Zero-range trimers of one atom each of ⁸⁸Sr, ⁵³Cr and ²³Na

One atom each of ⁸⁸Sr, ⁵³Cr and ²³Na are at rest in the continuum, with orbital angular momentum L = 0. Units are such that ħ²/2m = 23/88, 23/53 and 1. The ⁸⁸Sr–⁵³Cr, ⁸⁸Sr–²³Na and ⁵³Cr–²³Na pairs have zero-range s-wave forces, which act only while the third particle's wave number q is below Λ = 1. The scattering length is a₁ = −50, −200, −3000, ∞, 5000, 200 or 10 for the first, with a₂ = 30 and a₃ = 30. Enclose the trimers' energies E = −B.

Bounds and ranges are rounded outwards (lower ends down, upper ends up), with λ and each entry of Schur's maximum rounded up. Percentage excesses come from the printed bounds.

Counting levels. Below the dimer threshold, the number of levels under −B equals the number of eigenvalues above 1 of the Skorniakov–Ter-Martirosian kernel K(q, q′) on 0 < q < Λ (Birman–Schwinger). With k = ħ²/2m, a pair ij and its spectator l have kinetic energy κp² + νq², where κ = kᵢ + kⱼ and ν = kₗ + kᵢkⱼ/κ, and d(q) is the pair's inverse scattering amplitude. Passing a particle k from a pair κ to a pair κ′ contributes w/(π sin φ) times the Legendre function Q₀(z) = artanh(1/z), where sin φ = k/√(κκ′) and w counts the exchanges:
⁸⁸Sr–⁵³Cr has κ ≈ 0.6953 and ν = 164/141, so d₁(q) = √(1.673q² + 1.438B) − 1/a₁;
⁸⁸Sr–²³Na has κ = 111/88 and ν ≈ 0.6412, so d₂(q) = √(0.5083q² + (88/111)B) − 1/a₂;
⁵³Cr–²³Na has κ = 76/53 and ν ≈ 0.5640, so d₃(q) = √(0.3933q² + (53/76)B) − 1/a₃;
w = 1 and sin φ ≈ 0.2791 give K₁₂ ≈ 1.141 Q₀[((111/88)q² + 0.6953q′² + B)/((23/44)qq′)]/√(d₁(q) d₂(q′));
w = 1 and sin φ ≈ 0.4346 give K₁₃ ≈ 0.7324 Q₀[((76/53)q² + 0.6953q′² + B)/((46/53)qq′)]/√(d₁(q) d₃(q′));
w = 1 and sin φ ≈ 0.7436 give K₂₃ ≈ 0.4281 Q₀[((76/53)q² + (111/88)q′² + B)/(2qq′)]/√(d₂(q) d₃(q′)).
K is symmetric, and its other blocks vanish. These decimals are rounded, and everything is calculated from the unrounded κ, ν and sin φ.

Scale invariance. At B = 1/a = 0 and without the cut-off, each block multiplies q^(is − 1/2) by 2w sinh(φs)/[s sin 2φ cosh(πs/2)], with q measured in units of √κ. At s = 0 these form the matrix [0, 1.0554, 1.1486; 1.0554, 0, 1.6862; 1.1486, 1.6862, 0], whose top eigenvalue is at most λ = 2.616. It falls to 1 at s₀ ∈ [1.08378, 1.08379], so when every a is infinite there is an Efimov tower, with energy ratios tending to exp(2π/s₀) ≈ 329. Since Q₀ is positive and falls as B grows, Schur's test rules out levels below −B if d(q) ≥ λq√(ν/κ) for all q < Λ. Take a₁ = −50, where the threshold is at B ≈ 0.001593. The worst q is Λ, so B ≤ max of κ(λΛ√(ν/κ) + 1/a)² − νΛ², that is of 6.71, 3.91 and 3.46.

Sharper tests. A trace of K² or K⁴ below 1 also excludes levels. For two-sided bounds, K is interpolated at n Gauss points on each of about 6 panels (more at shallower depths). Analyticity bounds the error in the Hilbert–Schmidt norm by a δ ∝ 3⁻ⁿ, and no eigenvalue moves by more. For the lowest level:
test | B ≥ | B ≤ | its excess over the best lower bound | time
Schur's test | – | 6.71 | 12163% | <0.01 s
tr K² < 1 | – | 0.107 | 96% | 0.1 s
tr K⁴ < 1 | – | 0.0640 | 17% | 0.1 s
n = 7, δ ≈ 0.078 | 0.028 | 0.076 | 39% | 0.2 s
n = 10, δ ≈ 0.0029 | 0.0540 | 0.0554 | 1.2% | 0.2 s
n = 14, δ ≈ 3.6×10⁻⁵ | 0.054710 | 0.054727 | 0.015% | 0.3 s
n = 19, δ ≈ 1.5×10⁻⁷ | 0.05471856 | 0.05471873 | 0.00031% | 0.3 s
At that level K's largest eigenvalues in size are about 1.000, −0.674, −0.328, 0.178 and −0.131; all but the 1 are slack in the traces. The leading eigenvector is 25% ⁸⁸Sr–⁵³Cr, 37% ⁸⁸Sr–²³Na and 38% ⁵³Cr–²³Na. As the depth below threshold shrinks, the three highest eigenvalues rise (uncertified; the trace runs over all, unrounded):
depth | first | second | third | tr K²
5 | 0.0340 | 0.00013 | 1.0×10⁻⁶ | 0.001791
0.5 | 0.3436 | 0.0181 | 0.00139 | 0.1838
0.05 | 1.018 | 0.1848 | 0.0370 | 1.677
0.005 | 1.640 | 0.5316 | 0.1650 | 4.770
0.0005 | 2.163 | 0.9120 | 0.3410 | 9.273
5×10⁻⁶ | 2.679 | 1.208 | 0.4795 | 15.28
5×10⁻⁸ | 2.740 | 1.235 | 0.4919 | 16.06

The spectrum, with n = 19 (14 for the last column) and up to five levels. Depths are measured from the threshold.
a₁ | threshold B | depths of the levels | any other is shallower than
−50 | 0.001593 | [0.05312, 0.05313]; [0.0002529, 0.0002530] | 2×10⁻⁷
−200 | 0.001593 | [0.05426, 0.05427]; [0.0002784, 0.0002785] | 2×10⁻⁷
−3000 | 0.001593 | [0.05463, 0.05464]; [0.0002881, 0.0002882] | 2×10⁻⁷
∞ | 0.001593 | [0.05465, 0.05467]; [0.0002888, 0.0002889] | 2×10⁻⁷
5000 | 0.001593 | [0.05467, 0.05468]; [0.0002893, 0.0002894] | 2×10⁻⁷
200 | 0.001593 | [0.05505, 0.05506]; [0.0003005, 0.0003007] | 2×10⁻⁷
10 | 0.006953 | [0.05858, 0.05859] | 7×10⁻⁷